A strict-correlation bound on the ground state of two electrons hopping on 6 sites in a row

A finite lattice model has two spin-polarized electrons, at most one per site. The sites are at A 0, B 1, C 2, D 3, E 4, F 5. The softened Coulomb pair energy 200/√(r² + 1) is rounded to w = 141, 89, 63, 49, 39 at distances r = 1, 2, 3, 4, 5. With n_i counting the particles on site i, the Hamiltonian is Ĥ = T + W, where W is the total repulsion and T hops with amplitude −t = −15 along the bonds AB, BC, CD, DE, EF. E₀ is its lowest eigenvalue.

Bounds are rounded outwards (lower ones down, upper ones up). Gaps come from the printed numbers.

The pair energies are
    B   C   D   E   F
A 141  89  63  49  39
B     141  89  63  49
C         141  89  63
D             141  89
E                 141

Upper bounds. Without hopping, the best configuration (list of occupied sites) is AF, with repulsion 39, so E₀ ≤ 39. A trial vector from diagonalizing 15 states gives E₀ ≤ 13.67, with ⟨n⟩ = A 0.58, B 0.37, C 0.05, D 0.05, E 0.37, F 0.58. Gaps are relative to the 25.33 that hopping gains.

Lower bounds. For any potential u, Ĥ = (T + Σ u_i n_i) + (W − Σ u_i n_i). The first part describes free fermions, and is at least the sum of its lowest filled levels, which are rounded down here. The second is classical, and is at least its minimum over the 15 configurations.
1. Take u = 0. The filled levels sum to −27.03 − 18.71 = −45.74. The classical minimum is 39, at AF. So E₀ ≥ −6.74 (gap 81%).
2. Take the mean field of the trial occupations, Σ_{j≠i} w_ij ⟨n_j⟩, rounded and shifted: u = (0, 44, 79, 79, 44, 0). The filled levels sum to −4.93 − 4.84 = −9.77. The classical minimum is 89 − 123 = −34, at BD (tied with CE). So E₀ ≥ −43.77 (gap 227%).
3. Maximize over u, which is Kohn–Sham theory with the strictly correlated functional, and round: u = (0, 10, 24, 24, 10, 0). The filled levels sum to −14.75 − 12.45 = −27.20. The classical minimum is 63 − 24 = 39, at AD (tied with AE, AF, BF and CF). So E₀ ≥ 11.80 (gap 7.4%).

Before u is rounded, mixtures of the free ground states and of the classical minima share one density, A 0.50, B 0.40, C 0.10, D 0.10, E 0.40, F 0.50 (uncertified). The determinant of the filled levels is itself a trial state, with energy at most 15.3. The gap of 1.87 has two sources: the trial vector lies 0.70 above step 3's sum of levels and 1.17 above its classical minimum. Eight of the vector's likeliest configurations are
configuration | repulsion W | Σu | W − Σu above its minimum | probability
AF | 39 | 0 | 0 | 0.314
AE | 49 | 10 | 0 | 0.224
BF | 49 | 10 | 0 | 0.224
BE | 63 | 20 | 4 | 0.130
AD | 63 | 24 | 0 | 0.037
CF | 63 | 24 | 0 | 0.037
BD | 89 | 34 | 16 | 0.014
CE | 89 | 34 | 16 | 0.014

Changing the hopping, with u optimized anew and each gap relative to that hopping's gain:
t | E₀ ≥, with u = 0 | E₀ ≥, best u | E₀ ≤ | gap
3 | 29.8 | 37.2841 | 37.3051 | 1.2%
8 | 14.6 | 28.891 | 29.340 | 4.6%
15 | −6.8 | 11.80 | 13.67 | 7.4%
30 | −52.5 | −29.87 | −25.86 | 6.2%
80 | −205.0 | −179.67 | −171.69 | 3.8%
300 | −875.7 | −847.96 | −838.43 | 1.1%